Quantum Max Cut on a graph with 7 vertices and 12 edges

On 7 qubits, hᵢⱼ = (1 − SWAPᵢⱼ)/2 projects on a singlet. Bound the top eigenvalue λ of Σ hᵢⱼ over the 12 edges 1–2, 1–7, 2–3, 2–5, 3–4, 3–6, 3–7, 4–5, 4–6, 5–6, 5–7, 6–7.

Bounds are rounded outwards (lower ones down, upper ones up). Percentages come from the printed bounds, and the share of λ that the matching achieves is rounded down.

Any state's score bounds λ from below. A maximum cut, {1,3,5,6} | {2,4,7}, misses 3–6, 5–6, and scores 10/2 as a product state. Singlets on the matching 1–7, 3–6, 4–5 leave 1/4 on the other edges, and score 3 + 9/4 = 5.25.

From above, a star of d edges has Σh ≤ (d+1)/2, so the positive parts of 2⟨h⟩ − 1 form a fractional matching. Its dual, yᵢ + yⱼ ≥ 1 with y = 1/2 on every vertex, gives λ ≤ (12 + 3.5)/2 = 7.75.

Squares of Hermitian operators are nonnegative, and expand by h² = h and {hᵢⱼ, hᵢₖ} = (hᵢⱼ + hᵢₖ − hⱼₖ)/2. Images are under (3 5).
  (3 − 2(h₁₂ + h₁₇))² = 9 − 6(h₁₂ + h₁₇) − 2h₂₇, weight 6
  (5 − 3h₁₂ − 2(h₂₃ + h₂₅))² = 25 − 15h₁₂ − 11(h₂₃ + h₂₅) − 3(h₁₃ + h₁₅) − 2h₃₅, weight 11
  (9 − 3(h₂₃ + h₃₇) − 5h₃₄ − 4h₃₆)² = 81 − 27(h₂₃ + h₃₇) − 40h₃₄ − 34h₃₆ − 7.5(h₂₄ + h₄₇) − 6(h₂₆ + h₆₇) − 4.5h₂₇ − 10h₄₆, weight 3, 2 images
  (3 − 2(h₃₄ + h₄₅) − h₄₆)² = 9 − 5(h₃₄ + h₄₅) − 3h₄₆ − 2h₃₅ − (h₃₆ + h₅₆), weight 3
  (6 − 3(h₁₇ + h₆₇) − 2(h₃₇ + h₅₇))² = 36 − 16.5(h₁₇ + h₆₇) − 12(h₃₇ + h₅₇) − 3(h₁₃ + h₁₅ + h₃₆ + h₅₆) − 4.5h₁₆ − 2h₃₅, weight 10
  (3 − 2(h₃₄ + h₃₆ + h₄₆))² = 9 − 6(h₃₄ + h₃₆ + h₄₆), weight 11, 2 images
The weighted sum is ≥ 0, with constant 6×9 + 11×25 + 2×3×81 + 3×9 + 10×36 + 2×11×9 = 1400. Dropping non-edges, each coefficient of −h should reach 201:
  1–2: 6×6 + 11×15 = 201
  1–7: 6×6 + 10×16.5 = 201
  2–3, 2–5: 11×11 + 3×27 = 202
  3–4, 4–5: 3×40 + 3×5 + 11×6 = 201
  3–6, 5–6: 3×34 + 3×1 + 10×3 + 11×6 = 201
  3–7, 5–7: 3×27 + 10×12 = 201
  4–6: 2×3×10 + 3×3 + 2×11×6 = 201
  6–7: 2×3×6 + 10×16.5 = 201
So λ ≤ 1400/201 < 6.9652.

Diagonalization certifies 6.50020 ≤ λ ≤ 6.50021. Measured from the lower end, the stars are 19% off and these squares 7.2%. At level k of a hierarchy, a semidefinite program finds the best sum of squares of degree-k polynomials in Paulis or swaps:
  Pauli level 1 (16 moments): λ ≤ 9.3433, 44% off
  swap level 1 (81 moments): λ ≤ 6.6070, 1.6% off
  Pauli level 2 (81 moments): λ ≤ 6.5744, 1.1% off
  swap level 2 (141 moments, 0.7 s): λ ≤ 6.50021, <0.001% off

Uncertified ⟨h⟩ at swap level 1 (in brackets, the top eigenstate), for one edge of each symmetry class: 0.69 (0.64) on 1–2, 0.74 (0.72) on 1–7, 0.64 (0.65) on 2–3, 0.67 (0.71) on 3–4, 0.35 (0.20) on 3–6, 0.56 (0.60) on 3–7, 0.35 (0.39) on 4–6, 0.38 (0.43) on 6–7. The relaxation puts 7.647 on the 21 pairs within {1…7}, where a total spin ≥ 1/2 allows (7 − 1)(7 + 3)/8 = 7.5. That constraint alone gives 6.5389, closing 64% of the gap.

Total spin 7/2 scores 0. For each lower total spin S, the top eigenvalue, and its bound from swap level 1 with ⟨hS²⟩ = S(S+1)⟨h⟩ imposed:
  S = 5/2, irrep [6,1], dimension 7 − 1 = 6: 3.183; bound 3.184
  S = 3/2, irrep [5,2], dimension 21 − 7 = 14: 5.347; bound 5.356
  S = 1/2, irrep [4,3], dimension 35 − 21 = 14: 6.500; bound 6.528
Only S = 1/2 has a bound reaching λ.

By the printed squares alone, the matching achieves 5.25/6.9652 ≥ 75.3% of λ.